Quantum Max Cut on a graph with 7 vertices and 11 edges

On 7 qubits, hᵢⱼ = (1 − SWAPᵢⱼ)/2 projects on a singlet. Bound the top eigenvalue λ of Σ hᵢⱼ over the 11 edges 1–2, 1–4, 2–3, 2–5, 2–7, 3–4, 4–5, 4–6, 5–6, 5–7, 6–7.

Bounds are rounded outwards (lower ones down, upper ones up). Percentages come from the printed bounds, and the share of λ that the matching achieves is rounded down.

Any state's score bounds λ from below. A maximum cut, {1,3,5,7} | {2,4,6}, misses 4–6, 5–7, and scores 9/2 as a product state. Singlets on the matching 1–2, 4–6, 5–7 leave 1/4 on the other edges, and score 3 + 8/4 = 5.

From above, a star of d edges has Σh ≤ (d+1)/2, so the positive parts of 2⟨h⟩ − 1 form a fractional matching. Its dual, yᵢ + yⱼ ≥ 1 with y = 1 on {2,4} and 1/2 on {5,6,7} (0 elsewhere), gives λ ≤ (11 + 3.5)/2 = 7.25.

Squares of Hermitian operators are nonnegative, and expand by h² = h and {hᵢⱼ, hᵢₖ} = (hᵢⱼ + hᵢₖ − hⱼₖ)/2. Images are under the 4 symmetries generated by (2 4)(6 7) and (1 3).
  (5 − 2(h₁₂ + h₂₃ + h₂₅ + h₂₇))² = 25 − 10(h₁₂ + h₂₃ + h₂₅ + h₂₇) − 2(h₁₃ + h₁₅ + h₁₇ + h₃₅ + h₃₇ + h₅₇), weight 3, 2 images
  (3 − 2(h₅₆ + h₅₇ + h₆₇))² = 9 − 6(h₅₆ + h₅₇ + h₆₇), weight 4
The weighted sum is ≥ 0, with constant 2×3×25 + 4×9 = 186. Dropping non-edges, each coefficient of −h should reach 30:
  1–2, 1–4, 2–3, 3–4: 3×10 = 30
  2–5, 4–5: 3×10 = 30
  2–7, 4–6: 3×10 = 30
  5–6, 5–7: 3×2 + 4×6 = 30
  6–7: 4×6 = 24, short by 6
Since h ≤ 1, λ ≤ (186 + 6)/30 = 6.4.

Diagonalization certifies 6.09258 ≤ λ ≤ 6.09259. Measured from the lower end, the stars are 19% off and these squares 5.0%. At level k of a hierarchy, a semidefinite program finds the best sum of squares of degree-k polynomials in Paulis or swaps:
  Pauli level 1 (10 moments): λ ≤ 8.2443, 35% off
  swap level 1 (47 moments): λ ≤ 6.1038, 0.18% off
  Pauli level 2 (47 moments): λ ≤ 6.0965, 0.064% off
  swap level 2 (81 moments, 0.5 s): λ ≤ 6.09259, <0.001% off

Uncertified ⟨h⟩ at swap level 1 (in brackets, the top eigenstate), for one edge of each symmetry class: 0.65 (0.65) on 1–2, 0.65 (0.66) on 2–5, 0.36 (0.34) on 2–7, 0.28 (0.27) on 5–6, 0.95 (0.97) on 6–7.

Total spin 7/2 scores 0. For each lower total spin S, the top eigenvalue, and its bound from swap level 1 with ⟨hS²⟩ = S(S+1)⟨h⟩ imposed:
  S = 5/2, irrep [6,1], dimension 7 − 1 = 6: 3; bound 3.001
  S = 3/2, irrep [5,2], dimension 21 − 7 = 14: 5.096; bound 5.117
  S = 1/2, irrep [4,3], dimension 35 − 21 = 14: x/2 ≈ 6.093, where x⁴ − 32x³ + 365x² − 1744x + 2906 = 0; bound 6.102
Only S = 1/2 has a bound reaching λ.

By the printed squares alone, the matching achieves 5/6.4 ≥ 78.1% of λ.